Raising a lower bound with many small moment matrices: 6 electrons in 5 orbitals of ethenethiol

Ethenethiol (C₂H₄S, SMILES C=CS, with its heavy atoms numbered from the left). Bond lengths in Å: C1–C2 1.32; C2–S 1.75. We keep 6 electrons in 5 delocalized RHF/def2-SVP orbitals, named by their main parts, and freeze the other 26. Filled in the mean field: 1 = σ(C2–S), 2 = π(C1–C2) + p(S), 3 = π(C1–C2) − p(S). Empty: 4 = π*(C1–C2), 5 = σ*(C2–S).

Let a_p and b_p remove an up and a down electron from orbital p, and E_pq = a_p†a_q + b_p†b_q. Then H = Σ h_pq E_pq + ½ Σ (pq|rs) (E_pq E_rs − δ_qr E_ps) is defined by these rounded integrals, with h_pq = h_qp and (pq|rs) = (qp|rs) = (rs|pq). Any others are set to zero. That can drop small repulsion integrals, apart from their mean field, which we add to h. With that and the rounding, this H is only a model of the active space. Energies are in millihartree.
h11 = −2850, h22 = −2140, h33 = −1907, h44 = −1747, h55 = −1977, h15 = −92, h23 = 53, h24 = 209, h34 = 166
(11|11) = 644, (11|22) = 400, (11|33) = 347, (11|44) = 380, (11|55) = 546, (22|22) = 358, (22|33) = 336, (22|44) = 367, (22|55) = 381, (33|33) = 340, (33|44) = 336, (33|55) = 342, (44|44) = 491, (44|55) = 376, (55|55) = 521
(12|12) = 33, (13|13) = 9, (14|14) = 17, (15|15) = 128, (23|23) = 114, (24|24) = 77, (25|25) = 17, (34|34) = 73, (35|35) = 14, (45|45) = 19
(11|15) = 46, (11|23) = −28, (11|24) = −78, (11|34) = −64, (22|15) = 25, (22|23) = 6, (22|24) = −34, (22|34) = −24, (33|15) = −6, (33|23) = −11, (33|24) = 5, (33|34) = −4, (44|15) = 96, (44|23) = 106, (44|24) = −36, (44|34) = 25, (55|15) = 54, (55|23) = −22, (55|24) = −73, (55|34) = −66
(12|13) = −9, (12|14) = −17, (12|35) = 18, (12|45) = −19, (13|14) = −3, (13|25) = 11, (13|35) = −7, (14|25) = −11, (14|35) = −6, (14|45) = 17, (15|23) = 73, (15|24) = −51, (15|34) = −4, (23|24) = −11, (23|34) = 47, (24|34) = 58, (25|35) = −5, (25|45) = −9, (35|45) = −10

E₀ is the lowest energy of this finite-basis H for 6 electrons with total spin 0. ⟨H⟩ is linear in the moments γ_pq = ⟨E_pq⟩ and Γ(pq|rs) = ⟨E_pq E_rs⟩ − δ_qr γ_ps, the spin-free one- and two-electron reduced density matrices (RDMs). As H is real, we can take the state to be real, with γ_pq = γ_qp and Γ(pq|rs) = Γ(rs|pq) = Γ(qp|sr). Minimizing ⟨H⟩ over all values of the moments that meet a chosen set of necessary conditions is a semidefinite program, and gives a lower bound (the variational 2-RDM method, or bootstrap).

Our operators are the excitations E_pq, the triplet excitations M_pq = √6 b_p†a_q, the singlet pairs S_pq = b_q a_p + b_p a_q, the triplet pairs T_pq = √6 a_q a_p, the hole pairs S† and T†, and c_p = √2 a_p and c†. The square roots only clear fractions. Averaging a state over all directions of its spin leaves γ and Γ unchanged, so we always do so, for trial states too. Then γ and Γ determine the averages of our operators' products, through ⟨a_p†a_q⟩ = γ_pq/2, ⟨a_p†b_r†b_s a_q⟩ = [2Γ(pq|rs) + Γ(ps|rq)]/6 and ⟨a_p†a_r†a_s a_q⟩ = [Γ(pq|rs) − Γ(ps|rq)]/6, and the same with a and b exchanged.

The N-representability conditions that we impose are:
- Sum rules, two for the number of electrons and one for the total spin: Σ γ_pp = 6, Σ_r Γ(pq|rr) = 5γ_pq and Σ_r Γ(pr|rq) = −γ_pq.
- The square O†O has ⟨O†O⟩ ≥ 0 for every real combination O of the operators in a chosen basis, so that their moment matrix ⟨A†B⟩ is positive semidefinite. It has a block for each type of operator, and the constant 1 counts as type E. Complete blocks give the P (S, T), Q (S†, T†) and G (E, M) conditions.

For a cubic operator O, the three-body terms cancel in the anticommutator {O†, O} = O†O + OO†, which we take as its square. So ⟨{O†, O}⟩ ≥ 0 is one more condition on the same moments (Erdahl). Cubic operators in the basis get blocks of their own, with entries ⟨{A†, B}⟩. The blocks Ec and Ma hold the products E_pq c_r (spin 1/2) and M_pq a_r (spin 3/2), and if complete they give the T2 condition. Sc and Ta hold S_pq c_r (spin 1/2) and T_pq a_r (spin 3/2), and give T1. Not all are independent, as S_pq c_r + S_qr c_p + S_rp c_q = 0.

This H is small enough to diagonalize, so we do that first. To make a trial state, we take the main kets of the exact lowest state, and optimize and round their amplitudes. This trial state, which we don't normalize, gives an upper bound. In its kets, pq creates the singlet pair a_p†b_q† + a_q†b_p†, and pp creates a_p†b_p†.
ψ = 1000|11 22 33⟩ − 117|11 22 44⟩ + 90|11 23 44⟩ − 87|11 33 44⟩ − 79|22 33 55⟩ + 21|15 24 33⟩ − 14|12 33 45⟩ − 13|11 33 55⟩ − 10|11 22 55⟩ + 10|14 22 35⟩ + 10|33 44 55⟩ − 9|22 33 44⟩ + 8|22 44 55⟩ − 8|23 44 55⟩ + 7|15 22 44⟩ − 6|11 23 55⟩ − 6|11 24 33⟩ + 3|11 44 55⟩ + 3|22 34 55⟩ + 2|15 22 34⟩ − 2|15 33 44⟩ − 2|24 33 55⟩
Its energy is U ≈ −8474.116, and its correlation energy, counted from its first ket, is 42. The orbitals hold 1.98, 1.97, 1.96, 0.08 and 0.02 electrons, each rounded separately. By the gap we mean U minus the lower bound, and by a gain or loss a rise or fall of the lower bound. We also use E₀ to judge our progress and decide when to stop.

We start with every linear and quadratic operator in the basis. The bound is then −8475.514.

Small matrices are cheaper than large ones, so instead of enlarging that basis we now choose small sets of operators of one type, and require each set's own moment matrix to be positive semidefinite. Sets may overlap. A step can start a new set, extend one, or merge two, and its cost is the number of new entries below the diagonal. At each step we look for moves that would rule out the current minimizer, and shortlist them by cheap estimates that use ψ. We try each candidate by solving again, and keep the one that gains most for its cost. Those that we show or work through are picked afterwards: the best of each sort of move, and a random sample of the others. Choices are made before rounding, and ties or very near ties are broken arbitrarily. Gains, losses and computed bounds follow from the rounded gaps, so a very small gain or loss shows as zero. Moments, matrix entries, weights and other diagnostics are each rounded from unrounded values, so they can disagree in the last digits, or show as zero when small. Numbers are computed in floating point unless they are called proved. Proved bounds are rounded outwards, and the windows between them come from the printed numbers, as do percentages. By the minimizer we mean the optimal moments, taken near their analytic centre if they aren't unique.

Steps 1 to 6, showing only what we keep:
step | gap | choice | cost | gain
1 | 1.398 | start {M11a5, M21a4} | 1 | 0.185
2 | 1.213 | start {S11c5, S22c5} | 1 | 0.104
3 | 1.109 | add M12a4 to {M11a5, M21a4} | 2 | 0.148
4 | 0.961 | start {M42a5, M51a5} | 1 | 0.046
5 | 0.915 | start {M12a3, M52a4, M53a4} | 3 | 0.107
6 | 0.808 | add M42a5 to {M12a3, M52a4, M53a4} | 3 | 0.064

The dual solution is a certificate: it writes ⟨H⟩ as the bound plus nonnegative terms, such as weighted squares. A term's slack is its value in ψ, so the slacks add up to the gap and show where the bound, or ψ, falls short. In a tight certificate, an operator's square can therefore have a large weight only if the operator nearly annihilates ψ. A certificate's split into squares isn't unique, so squares that we quote in different places can come from different splits.

Step 7. The gap is 0.744. We try 19 candidates, and show 7.
Slack in each block or other part of the certificate, leaving out any that rounds to zero: E 0.27, M 0.05, S 0.03, S† 0.08, T† 0.06, Ma 0.22, Sc 0.03.
The minimizer has Γ(44|55) = 0.0082 (0.0053 in ψ) and Γ(11|44) = 0.1490 (0.1471 in ψ). For A = M41a5 and B = M11a2,
⟨{A†, A}⟩ = 3γ44 − 2Γ(11|44) + Γ(11|55) − Γ(14|41) − Γ(15|51) − 2Γ(44|55) − Γ(45|54) = 0.0012
⟨{A†, B}⟩ = −Γ(12|54) − 2Γ(14|52) = −0.0050, ⟨{B†, B}⟩ = 3γ11 − 3Γ(11|11) − Γ(11|22) − 2Γ(12|21) = 0.0062
So O = A + 0.6B has ⟨{O†, O}⟩ = −0.0026, against 0.0012 in ψ.
candidate | a violated O | ⟨{O†, O}⟩ | in ψ | cost | gain
merge {M11a5, M12a4, M21a4} and {M42a5, M51a5} | M51a5 − 0.9 M11a5 − 0.2 M21a4 + 0.2 M42a5 | −0.0011 | 0.0022 | 6 | 0.020
add M43a5 to {M42a5, M51a5} | M51a5 + 0.1 M42a5 + 0.1 M43a5 | −0.00036 | 0.0011 | 2 | 0.017
add M21a2 to {M12a3, M42a5, M52a4, M53a4} | M53a4 + 0.83 M52a4 + 0.4 M12a3 − 0.08 M21a2 + 0.06 M42a5 | −0.00028 | 0.0012 | 4 | 0.013
start {M11a2, M41a5} | M41a5 + 0.6 M11a2 | −0.0026 | 0.0012 | 1 | 0.007
start {M11a2, M41a5, M54a5} | M41a5 + 0.6 M11a2 − 0.3 M54a5 | −0.0033 | 0.0019 | 3 | 0.013
start {M21a5, M54a5} | M21a5 + 0.6 M54a5 | −0.0015 | 0.00095 | 1 | 0.008
start {S11c5, S24c1, S34c1, S55c1} | S11c5 − 0.8 S55c1 + 0.5 S24c1 + 0.5 S34c1 | −0.0043 | 0.0061 | 6 | 0.011
We add M43a5 to {M42a5, M51a5}.

Step 8. The gap is 0.727. We try 18 candidates, and show 5.
The minimizer has γ55 = 0.0183 (0.0171 in ψ). For A = S11c5, B = S22c5 and C = S33c5,
⟨{A†, A}⟩ = 8 − 8γ11 − 4γ55 + 4Γ(11|11) + 4Γ(11|55) = 0.00250
⟨{A†, B}⟩ = 4Γ(12|12) = 0.0168, ⟨{B†, B}⟩ = 8 − 8γ22 − 4γ55 + 4Γ(22|22) + 4Γ(22|55) = 0.113
⟨{A†, C}⟩ = 4Γ(13|13) = 0.0208, ⟨{B†, C}⟩ = 4Γ(23|23) = 0.085, ⟨{C†, C}⟩ = 8 − 8γ33 − 4γ55 + 4Γ(33|33) + 4Γ(33|55) = 0.17
So O = A − 0.1B − 0.07C has ⟨{O†, O}⟩ = −0.00062, against 0.0015 in ψ.
candidate | a violated O | ⟨{O†, O}⟩ | in ψ | cost | gain
add M41a3 to {M11a5, M12a4, M21a4} | M11a5 + 0.7 M12a4 + 0.32 M21a4 − 0.02 M41a3 | −0.00072 | 0.0010 | 3 | 0.028
add S23c5 to {S11c5, S22c5} | S11c5 − 0.2 S22c5 + 0.1 S23c5 | −0.00062 | 0.0010 | 2 | 0.011
add S33c5 to {S11c5, S22c5} | S11c5 − 0.1 S22c5 − 0.07 S33c5 | −0.00062 | 0.0015 | 2 | 0.010
start {M11a2, M41a5} | M41a5 + 0.7 M11a2 | −0.0024 | 0.0014 | 1 | 0.007
start {M21a5, M54a5} | M21a5 + 0.6 M54a5 | −0.0019 | 0.00095 | 1 | 0.013
We start {M21a5, M54a5}.

Step 9. The gap is 0.714. We try 20 candidates, and show 8.
The minimizer has γ55 = 0.0182 (0.0171 in ψ). For A = S11c5, B = S22c5 and C = S23c5,
⟨{A†, A}⟩ = 8 − 8γ11 − 4γ55 + 4Γ(11|11) + 4Γ(11|55) = 0.00261
⟨{A†, B}⟩ = 4Γ(12|12) = 0.0172, ⟨{B†, B}⟩ = 8 − 8γ22 − 4γ55 + 4Γ(22|22) + 4Γ(22|55) = 0.114
⟨{A†, C}⟩ = 4Γ(12|13) = 0.0029, ⟨{B†, C}⟩ = −4γ23 + 4Γ(22|23) + 2Γ(23|55) = 0.060, ⟨{C†, C}⟩ = 4 − 2γ22 − 2γ33 − 2γ55 + 2Γ(22|33) + Γ(22|55) + 2Γ(23|32) + Γ(33|55) = 0.087
So O = A − 0.2B + 0.1C has ⟨{O†, O}⟩ = −0.00066, against 0.0010 in ψ.
candidate | a violated O | ⟨{O†, O}⟩ | in ψ | cost | gain
merge {M11a5, M12a4, M21a4} and {M42a5, M43a5, M51a5} | M51a5 − 0.9 M11a5 − 0.2 M21a4 + 0.14 M42a5 + 0.04 M43a5 | −0.0012 | 0.0019 | 9 | 0.023
add M13a4 to {M11a5, M12a4, M21a4} | M12a4 + 0.8 M11a5 + 0.5 M13a4 + 0.3 M21a4 | −0.0017 | 0.0036 | 3 | 0.016
add M41a3 to {M11a5, M12a4, M21a4} | M11a5 + 0.74 M12a4 + 0.32 M21a4 − 0.02 M41a3 | −0.00060 | 0.0010 | 3 | 0.022
add M31a2 to {M12a3, M42a5, M52a4, M53a4} | M53a4 + 0.82 M52a4 + 0.4 M12a3 + 0.07 M42a5 − 0.06 M31a2 | −0.00025 | 0.0012 | 4 | 0.011
add M31a5 to {M21a5, M54a5} | M21a5 + 0.6 M31a5 + 0.4 M54a5 | −0.0011 | 0.00062 | 2 | 0.008
add S23c5 to {S11c5, S22c5} | S11c5 − 0.2 S22c5 + 0.1 S23c5 | −0.00066 | 0.0010 | 2 | 0.012
start {M11a2, M21a5, M41a5} | M41a5 + 0.6 M11a2 − 0.3 M21a5 | −0.0012 | 0.0014 | 3 | 0.002
start {M11a2, M21a5, M41a5, M54a5} | M41a5 − 0.7 M21a5 + 0.6 M11a2 − 0.6 M54a5 | −0.0050 | 0.0023 | 6 | 0.014
We add M41a3 to {M11a5, M12a4, M21a4}.

Step 10. The gap is 0.692. We try 20 candidates, and show 7.
Terms with most slack, taking at most one from each block: the square of E24 + 0.89 E34 + 0.52 E44 − 1.62 + … with weight 120 has 0.13; the square of M51a5 + 0.13 M42a5 + 0.06 M43a5 with weight 81 has 0.06.
candidate | a violated O | ⟨{O†, O}⟩ | in ψ | cost | gain
merge {M42a5, M43a5, M51a5} and {M11a5, M12a4, M21a4, M41a3} | M11a5 − M51a5 + 0.5 M12a4 + 0.3 M21a4 − 0.2 M42a5 − 0.01 M41a3 | −0.0015 | 0.0023 | 12 | 0.019
add M31a2 to {M12a3, M42a5, M52a4, M53a4} | M53a4 + 0.82 M52a4 + 0.45 M12a3 + 0.07 M42a5 − 0.06 M31a2 | −0.00032 | 0.0013 | 4 | 0.012
add M52a3 to {M12a3, M42a5, M52a4, M53a4} | M53a4 + 0.8 M52a4 + 0.4 M12a3 + 0.07 M42a5 − 0.01 M52a3 | −0.0010 | 0.0012 | 4 | 0.028
add S23c5 to {S11c5, S22c5} | S11c5 − 0.2 S22c5 + 0.1 S23c5 | −0.00065 | 0.0010 | 2 | 0.010
add S33c5 to {S11c5, S22c5} | S11c5 − 0.1 S22c5 − 0.06 S33c5 | −0.00043 | 0.0014 | 2 | 0.006
start {M11a2, M41a5} | M41a5 + 0.5 M11a2 | −0.0010 | 0.0011 | 1 | 0.002
start {M11a2, M41a5, M54a5} | M41a5 + 0.5 M11a2 − 0.3 M54a5 | −0.0019 | 0.0018 | 3 | 0.007
We add M52a3 to {M12a3, M42a5, M52a4, M53a4}.

Step 11. The gap is 0.664. We try 19 candidates, and show 5.
candidate | a violated O | ⟨{O†, O}⟩ | in ψ | cost | gain
add M21a2 to {M42a5, M43a5, M51a5} | M51a5 + 0.12 M42a5 + 0.07 M43a5 − 0.05 M21a2 | −0.00012 | 0.00079 | 3 | 0.009
add M34a5 to {M42a5, M43a5, M51a5} | M51a5 + 0.14 M42a5 + 0.1 M43a5 − 0.01 M34a5 | −0.00020 | 0.00059 | 3 | 0.017
add M13a4 to {M11a5, M12a4, M21a4, M41a3} | M11a5 + M12a4 + 0.5 M13a4 + 0.3 M21a4 | −0.0010 | 0.0033 | 4 | 0.010
start {M11a2, M41a5} | M41a5 + 0.6 M11a2 | −0.0010 | 0.0012 | 1 | 0.002
start {M41a5, M52a5} | M41a5 + 0.4 M52a5 | −0.00049 | 0.0014 | 1 | 0.001
We add M34a5 to {M42a5, M43a5, M51a5}.

Step 12. The gap is 0.647. We try 18 candidates, and show 6.
candidate | a violated O | ⟨{O†, O}⟩ | in ψ | cost | gain
add M31a4 to {M11a5, M12a4, M21a4, M41a3} | M11a5 + 0.14 M21a4 + 0.08 M31a4 − 0.008 M41a3 | −0.00017 | 0.00043 | 4 | 0.009
add M21a2 to {M12a3, M42a5, M52a3, M52a4, M53a4} | M53a4 + 0.83 M52a4 + 0.4 M12a3 − 0.1 M21a2 + 0.06 M42a5 − 0.006 M52a3 | −0.00029 | 0.0011 | 5 | 0.017
add M31a2 to {M12a3, M42a5, M52a3, M52a4, M53a4} | M53a4 + 0.82 M52a4 + 0.44 M12a3 − 0.1 M31a2 + 0.07 M42a5 − 0.006 M52a3 | −0.00034 | 0.0013 | 5 | 0.020
add M24a5 to {M34a5, M42a5, M43a5, M51a5} | M51a5 + 0.2 M42a5 + 0.14 M43a5 − 0.02 M34a5 − 0.014 M24a5 | −0.00031 | 0.00037 | 4 | 0.023
add S33c5 to {S11c5, S22c5} | S11c5 − 0.1 S22c5 − 0.07 S33c5 | −0.00045 | 0.0015 | 2 | 0.004
start {S24c5, S55c1} | S55c1 + 0.5 S24c5 | −0.00088 | 0.0018 | 1 | 0.004
We add M24a5 to {M34a5, M42a5, M43a5, M51a5}.

Step 13. The gap is 0.624. We try 19 candidates, and show 8.
The minimizer has Γ(44|44) = 0.0740 (0.0724 in ψ) and Γ(11|44) = 0.1490 (0.1471 in ψ). For A = M11a5, B = M44a5, C = M21a4 and D = M41a3,
⟨{A†, A}⟩ = 3γ11 − 3Γ(11|11) − Γ(11|55) − 2Γ(15|51) = 0.00411
⟨{A†, B}⟩ = −Γ(11|44) − 2Γ(14|41) = 0.00181, ⟨{B†, B}⟩ = 3γ44 − 3Γ(44|44) − Γ(44|55) − 2Γ(45|54) = 0.0069
⟨{A†, C}⟩ = −2Γ(12|45) − Γ(15|42) = −0.0219, ⟨{B†, C}⟩ = Γ(12|45) + 2Γ(15|42) = −0.0164, ⟨{C†, C}⟩ = 3γ22 − 2Γ(11|22) + Γ(11|44) − Γ(12|21) − Γ(14|41) − 2Γ(22|44) − Γ(24|42) = 0.1263
⟨{A†, D}⟩ = −2Γ(14|35) − Γ(15|34) = −0.079, ⟨{B†, D}⟩ = Γ(14|35) − Γ(15|34) = 0.053, ⟨{C†, D}⟩ = −3Γ(24|34) = 0.505, ⟨{D†, D}⟩ = 3γ44 + Γ(11|33) − 2Γ(11|44) − Γ(13|31) − Γ(14|41) − 2Γ(33|44) − Γ(34|43) = 5.73
So O = A + 0.8B + 0.4C − 0.03D has ⟨{O†, O}⟩ = −0.0012, against 0.00043 in ψ.
candidate | a violated O | ⟨{O†, O}⟩ | in ψ | cost | gain
add M31a5 to {M21a5, M54a5} | M31a5 + 0.8 M21a5 | −0.0013 | 0.0013 | 2 | 0.013
add M44a5 to {M11a5, M12a4, M21a4, M41a3} | M11a5 + 0.8 M44a5 + 0.4 M21a4 − 0.03 M41a3 | −0.0012 | 0.00043 | 4 | 0.009
add M21a2 to {M12a3, M42a5, M52a3, M52a4, M53a4} | M53a4 + 0.82 M52a4 + 0.4 M12a3 − 0.1 M21a2 + 0.06 M42a5 − 0.006 M52a3 | −0.00026 | 0.0011 | 5 | 0.016
add M31a2 to {M12a3, M42a5, M52a3, M52a4, M53a4} | M53a4 + 0.8 M52a4 + 0.44 M12a3 − 0.07 M31a2 + 0.07 M42a5 − 0.006 M52a3 | −0.00033 | 0.0012 | 5 | 0.019
add M31a2 to {M24a5, M34a5, M42a5, M43a5, M51a5} | M51a5 + 0.19 M42a5 + 0.14 M43a5 − 0.04 M31a2 − 0.02 M34a5 − 0.013 M24a5 | −0.00011 | 0.00024 | 5 | 0.009
start {M13a5, M21a5, M31a5} | M31a5 + 0.6 M21a5 + 0.1 M13a5 | −0.0029 | 0.00059 | 3 | 0.024
start {M21a5, M31a5} | M31a5 + 0.8 M21a5 | −0.0013 | 0.0013 | 1 | 0.004
start {S24c5, S55c1} | S55c1 + 0.5 S24c5 | −0.00057 | 0.0018 | 1 | 0.002
We start {M13a5, M21a5, M31a5}.

Step 14. The gap is 0.600. We try 19 candidates, and show 6.
candidate | a violated O | ⟨{O†, O}⟩ | in ψ | cost | gain
merge {M21a5, M54a5} and {M13a5, M21a5, M31a5} | M21a5 + 0.7 M31a5 + 0.5 M54a5 + 0.1 M13a5 | −0.00081 | 0.00087 | 2 | 0.007
merge {M12a3, M42a5, M52a3, M52a4, M53a4} and {M24a5, M34a5, M42a5, M43a5, M51a5} | (no short one found with round coefficients and a sizeable violation) | – | – | 16 | 0.051
add M41a5 to {M13a5, M21a5, M31a5} | M31a5 + 0.9 M41a5 + 0.5 M21a5 + 0.1 M13a5 | −0.0020 | 0.0027 | 3 | 0.012
start {M11a2, M41a5} | M41a5 + 0.5 M11a2 | −0.0022 | 0.0011 | 1 | 0.016
start {M14a5, M41a5} | M41a5 − 0.015 M14a5 | −0.00063 | 0.0021 | 1 | 0.001
start {S24c5, S55c1} | S55c1 + 0.5 S24c5 | −0.0012 | 0.0018 | 1 | 0.006
We start {M11a2, M41a5}.

Step 15. The gap is 0.584. We try 21 candidates, and show 7.
The minimizer has Γ(44|55) = 0.0071 (0.0053 in ψ) and Γ(15|42) = −0.0183 (−0.0167 in ψ; coefficient −102 in ⟨H⟩). For A = M53a4, B = M52a4, C = M44a5 and D = M12a3,
⟨{A†, A}⟩ = 3γ55 + Γ(33|44) − 2Γ(33|55) − Γ(34|43) − Γ(35|53) − 2Γ(44|55) − Γ(45|54) = 0.09346
⟨{A†, B}⟩ = Γ(23|44) − 2Γ(23|55) − Γ(24|43) − Γ(25|53) = −0.10472, ⟨{B†, B}⟩ = 3γ55 + Γ(22|44) − 2Γ(22|55) − Γ(24|42) − Γ(25|52) − 2Γ(44|55) − Γ(45|54) = 0.12763
⟨{A†, C}⟩ = 3Γ(35|45) = 0.00072, ⟨{B†, C}⟩ = 3Γ(25|45) = 0.00297, ⟨{C†, C}⟩ = 3γ44 − 3Γ(44|44) − Γ(44|55) − 2Γ(45|54) = 0.0060
⟨{A†, D}⟩ = Γ(12|45) + 2Γ(15|42) = −0.01671, ⟨{B†, D}⟩ = −Γ(13|45) − 2Γ(15|43) = 0.00056, ⟨{C†, D}⟩ = 0, ⟨{D†, D}⟩ = 3γ11 − 2Γ(11|22) − 2Γ(11|33) − Γ(12|21) − Γ(13|31) + Γ(22|33) − Γ(23|32) = 0.0396
So O = A + 0.8B − 0.5C + 0.4D has ⟨{O†, O}⟩ = −0.00068, against 0.0031 in ψ.
candidate | a violated O | ⟨{O†, O}⟩ | in ψ | cost | gain
merge {M21a5, M54a5} and {M11a2, M41a5} | M41a5 − 0.8 M21a5 + 0.6 M11a2 − 0.6 M54a5 | −0.0034 | 0.0023 | 4 | 0.011
add M31a4 to {M11a5, M12a4, M21a4, M41a3} | M11a5 + 0.14 M21a4 + 0.08 M31a4 − 0.01 M41a3 | −0.00018 | 0.00036 | 4 | 0.005
add M31a2 to {M12a3, M42a5, M52a3, M52a4, M53a4} | M53a4 + 0.82 M52a4 + 0.4 M12a3 + 0.07 M42a5 − 0.05 M31a2 − 0.006 M52a3 | −0.00020 | 0.00092 | 5 | 0.009
add M44a5 to {M12a3, M42a5, M52a3, M52a4, M53a4} | M53a4 + 0.8 M52a4 − 0.5 M44a5 + 0.4 M12a3 + 0.07 M42a5 | −0.0012 | 0.0027 | 5 | 0.016
add M21a2 to {M24a5, M34a5, M42a5, M43a5, M51a5} | M51a5 + 0.17 M42a5 + 0.15 M43a5 − 0.07 M21a2 − 0.02 M34a5 − 0.014 M24a5 | −0.00019 | 0.00020 | 5 | 0.012
add M31a2 to {M24a5, M34a5, M42a5, M43a5, M51a5} | M51a5 + 0.2 M42a5 + 0.15 M43a5 − 0.05 M31a2 − 0.023 M34a5 − 0.015 M24a5 | −0.00018 | 0.00023 | 5 | 0.015
start {S22c5, S24c1, S34c1, S55c1} | S55c1 − 0.8 S34c1 − 0.7 S24c1 − 0.3 S22c5 | −0.0024 | 0.0062 | 6 | 0.003
We add M44a5 to {M12a3, M42a5, M52a3, M52a4, M53a4}.

Step 16. The gap is 0.568. We try 21 candidates, and show 6.
candidate | a violated O | ⟨{O†, O}⟩ | in ψ | cost | gain
merge {M21a5, M54a5} and {M11a2, M41a5} | M41a5 + 0.6 M11a2 − 0.6 M21a5 − 0.6 M54a5 | −0.0026 | 0.0024 | 4 | 0.010
merge {M21a5, M54a5} and {M13a5, M21a5, M31a5} | M21a5 + 0.9 M31a5 + 0.3 M54a5 + 0.1 M13a5 | −0.00039 | 0.00045 | 2 | 0.003
add M52a4 to {M11a5, M12a4, M21a4, M41a3} | M11a5 + 0.7 M12a4 + 0.3 M21a4 − 0.04 M52a4 − 0.014 M41a3 | −0.00016 | 0.00088 | 4 | 0.005
add M31a2 to {M24a5, M34a5, M42a5, M43a5, M51a5} | M51a5 + 0.2 M42a5 + 0.15 M43a5 − 0.05 M31a2 − 0.024 M34a5 − 0.016 M24a5 | −0.00019 | 0.00018 | 5 | 0.014
add M41a5 to {M13a5, M21a5, M31a5} | M31a5 + 0.7 M21a5 + 0.6 M41a5 + 0.1 M13a5 | −0.0012 | 0.0014 | 3 | 0.010
start {M13a5, M22a4, M23a4, M54a5} | M22a4 + M23a4 + 0.7 M54a5 + 0.1 M13a5 | −0.0025 | 0.0014 | 6 | 0.003
We add M41a5 to {M13a5, M21a5, M31a5}.

Step 17. The gap is 0.558. We try 19 candidates, and show 6.
Slack by part: E 0.23, M 0.04, S 0.02, S† 0.07, T† 0.06, Ma 0.14.
The minimizer has γ44 = 0.0778 (0.0763 in ψ). For A = S44c2, B = S44c3 and C = S33c2,
⟨{A†, A}⟩ = 8 − 4γ22 − 8γ44 + 4Γ(22|44) + 4Γ(44|44) = 0.1711
⟨{A†, B}⟩ = −4γ23 + 4Γ(23|44) = −0.1450, ⟨{B†, B}⟩ = 8 − 4γ33 − 8γ44 + 4Γ(33|44) + 4Γ(44|44) = 0.1243
⟨{A†, C}⟩ = 4Γ(34|34) = −0.922, ⟨{B†, C}⟩ = −4Γ(24|34) = 0.674, ⟨{C†, C}⟩ = 8 − 4γ22 − 8γ33 + 4Γ(22|33) + 4Γ(33|33) = 7.69
So O = A + B + 0.04C has ⟨{O†, O}⟩ = −0.0021, against 0.0040 in ψ.
candidate | a violated O | ⟨{O†, O}⟩ | in ψ | cost | gain
merge {M21a5, M54a5} and {M11a2, M41a5} | M41a5 − 0.6 M21a5 + 0.5 M11a2 − 0.5 M54a5 | −0.0027 | 0.0019 | 4 | 0.013
add M31a2 to {M24a5, M34a5, M42a5, M43a5, M51a5} | M51a5 + 0.2 M42a5 + 0.15 M43a5 − 0.05 M31a2 − 0.024 M34a5 − 0.016 M24a5 | −0.00022 | 0.00018 | 5 | 0.019
add M31a3 to {M24a5, M34a5, M42a5, M43a5, M51a5} | M51a5 + 0.2 M42a5 + 0.14 M43a5 + 0.07 M31a3 − 0.02 M34a5 − 0.014 M24a5 | −0.00020 | 0.00032 | 5 | 0.018
start {M11a2, M21a5, M41a5, M54a5} | M41a5 − 0.6 M21a5 + 0.5 M11a2 − 0.5 M54a5 | −0.0027 | 0.0019 | 6 | 0.013
start {S13c4, S25c4, S34c5, S35c4} | S25c4 − 0.4 S34c5 + 0.4 S35c4 − 0.1 S13c4 | −0.0013 | 0.0010 | 6 | 0.005
start {S33c2, S44c2, S44c3} | S44c2 + S44c3 + 0.04 S33c2 | −0.0021 | 0.0040 | 3 | 0.005
We add M31a2 to {M24a5, M34a5, M42a5, M43a5, M51a5}.

Step 18. The gap is 0.539. We try 19 candidates, and show 9.
The minimizer has Γ(11|44) = 0.1490 (0.1471 in ψ) and Γ(44|55) = 0.0069 (0.0053 in ψ). For A = M41a5, B = M11a2 and C = M54a5,
⟨{A†, A}⟩ = 3γ44 − 2Γ(11|44) + Γ(11|55) − Γ(14|41) − Γ(15|51) − 2Γ(44|55) − Γ(45|54) = 0.0018
⟨{A†, B}⟩ = −Γ(12|54) − 2Γ(14|52) = −0.0034, ⟨{B†, B}⟩ = 3γ11 − 3Γ(11|11) − Γ(11|22) − 2Γ(12|21) = 0.0064
⟨{A†, C}⟩ = −3Γ(14|54) = 0.0026, ⟨{B†, C}⟩ = 0, ⟨{C†, C}⟩ = 3γ55 − Γ(44|55) − 2Γ(45|54) − 3Γ(55|55) = 0.007
So O = A + 0.5B − 0.3C has ⟨{O†, O}⟩ = −0.00093, against 0.0018 in ψ.
candidate | a violated O | ⟨{O†, O}⟩ | in ψ | cost | gain
merge {M21a5, M54a5} and {M11a2, M41a5} | M41a5 − 0.6 M21a5 − 0.6 M54a5 + 0.5 M11a2 | −0.0030 | 0.0023 | 4 | 0.013
merge {M12a3, M42a5, M44a5, M52a3, M52a4, M53a4} and {M24a5, M31a2, M34a5, M42a5, M43a5, M51a5} | (no short one found with round coefficients and a sizeable violation) | – | – | 25 | 0.058
add M13a4 to {M11a5, M12a4, M21a4, M41a3} | M11a5 + M12a4 + 0.5 M13a4 + 0.3 M21a4 | −0.00076 | 0.0033 | 4 | 0.007
add M52a4 to {M11a5, M12a4, M21a4, M41a3} | M11a5 + 0.8 M12a4 + 0.3 M21a4 − 0.04 M52a4 − 0.015 M41a3 | −0.00018 | 0.00088 | 4 | 0.005
add M53a5 to {M11a2, M41a5} | M41a5 + 0.5 M11a2 − 0.2 M53a5 | −0.00028 | 0.0011 | 2 | 0.004
add M54a5 to {M11a2, M41a5} | M41a5 + 0.5 M11a2 − 0.3 M54a5 | −0.00093 | 0.0018 | 2 | 0.006
add M41a4 to {M24a5, M31a2, M34a5, M42a5, M43a5, M51a5} | M41a4 − 0.4 M42a5 + 0.03 M34a5 | −0.00059 | 0.00069 | 6 | 0.003
start {S15c3, S33c2, S44c2, S44c3} | S44c2 + S44c3 + 0.2 S15c3 + 0.04 S33c2 | −0.0019 | 0.0047 | 6 | 0.003
start {S25c1, S33c2, S44c2, S44c3} | S44c2 + S44c3 − 0.8 S25c1 + 0.04 S33c2 | −0.0035 | 0.0050 | 6 | 0.007
We add M54a5 to {M11a2, M41a5}.

Steps 19 to 32, showing only what we keep:
step | gap | choice | cost | gain
19 | 0.533 | merge {M21a5, M54a5} and {M11a2, M41a5, M54a5} | 2 | 0.007
20 | 0.526 | add M13a4 to {M11a5, M12a4, M21a4, M41a3} | 4 | 0.009
21 | 0.517 | start {S23c1, S44c1, S55c1} | 3 | 0.020
22 | 0.497 | add S45c2 to {S23c1, S44c1, S55c1} | 3 | 0.019
23 | 0.478 | add M52a4 to {M11a5, M12a4, M13a4, M21a4, M41a3} | 5 | 0.008
24 | 0.470 | start {M11a5, M31a4, M44a5} | 3 | 0.004
25 | 0.466 | add S34c5 to {S23c1, S44c1, S45c2, S55c1} | 4 | 0.007
26 | 0.459 | add M41a2 to {M11a5, M31a4, M44a5} | 3 | 0.004
27 | 0.455 | add M42a4 to {M13a5, M21a5, M31a5, M41a5} | 4 | 0.005
28 | 0.450 | add M22a5 to {M11a5, M31a4, M41a2, M44a5} | 4 | 0.005
29 | 0.445 | add M23a5 to {M11a5, M22a5, M31a4, M41a2, M44a5} | 5 | 0.008
30 | 0.437 | add M52a3 to {M11a5, M12a4, M13a4, M21a4, M41a3, M52a4} | 6 | 0.013
31 | 0.424 | add M12a3 to {M11a5, M12a4, M13a4, M21a4, M41a3, M52a3, M52a4} | 7 | 0.013
32 | 0.411 | add M31a3 to {M24a5, M31a2, M34a5, M42a5, M43a5, M51a5} | 6 | 0.008

We stop here to keep the program small. We end with 8 sets and 106 entries, for which the bound is −8474.519 and the gap is 0.403:
set | loss if removed
M12a3, M42a5, M44a5, M52a3, M52a4, M53a4 | 0.017
M11a2, M21a5, M41a5, M54a5 | 0.013
M13a5, M21a5, M31a5, M41a5, M42a4 | 0.016
M11a5, M22a5, M23a5, M31a4, M41a2, M44a5 | 0.051
M11a5, M12a3, M12a4, M13a4, M21a4, M41a3, M52a3, M52a4 | 0.099
M24a5, M31a2, M31a3, M34a5, M42a5, M43a5, M51a5 | 0.127
S11c5, S22c5 | 0.000
S23c1, S34c5, S44c1, S45c2, S55c1 | 0.049
Merging all the sets of each type would take 399 entries and leave a gap of 0.334.

Completing every cubic block would leave a gap of 0.025.

The sum-of-squares certificate for the conditions that we chose, rounded to rational numbers and verified in exact arithmetic, proves E₀ ≥ −8474.520. These are some of its main squares:
weight | operator | slack
398 | E15 − 0.2 E24 + 0.16 E44 − 0.13 + … | 0.087
105 | E24 + 0.98 E34 + 0.41 E44 − 1.12 + … | 0.100
92 | M51a5 + 0.17 M42a5 + 0.11 M43a5 + 0.06 M31a3 + … | 0.009
65 | M11a5 − 0.24 M44a5 + 0.23 M22a5 + 0.14 M31a4 + … | 0.009
47 | S55c1 − 0.12 S45c2 − 0.11 S44c1 + 0.07 S34c5 + … | 0.004
12 | M53a4 + 0.83 M52a4 + 0.39 M12a3 − 0.31 M44a5 + … | 0.019
Since S55c1 takes an electron from the nearly empty σ*(C2–S), and its adjoint puts an electron into the nearly full σ(C2–S), both nearly annihilate ψ, and its square averages to only 0.0033 there.
Since M53a4 takes an electron from the nearly empty π*(C1–C2), and its adjoint takes an electron from the nearly empty σ*(C2–S), both nearly annihilate ψ, and its square averages to only 0.094 there.

With the trial state, we have proved −8474.520 ≤ E₀ ≤ −8474.115, a window of 0.405, or 1.0% of ψ's correlation energy. Our earlier diagonalization gave E₀ ≈ −8474.130, so the lower bound is off by 0.390 and the upper by 0.015.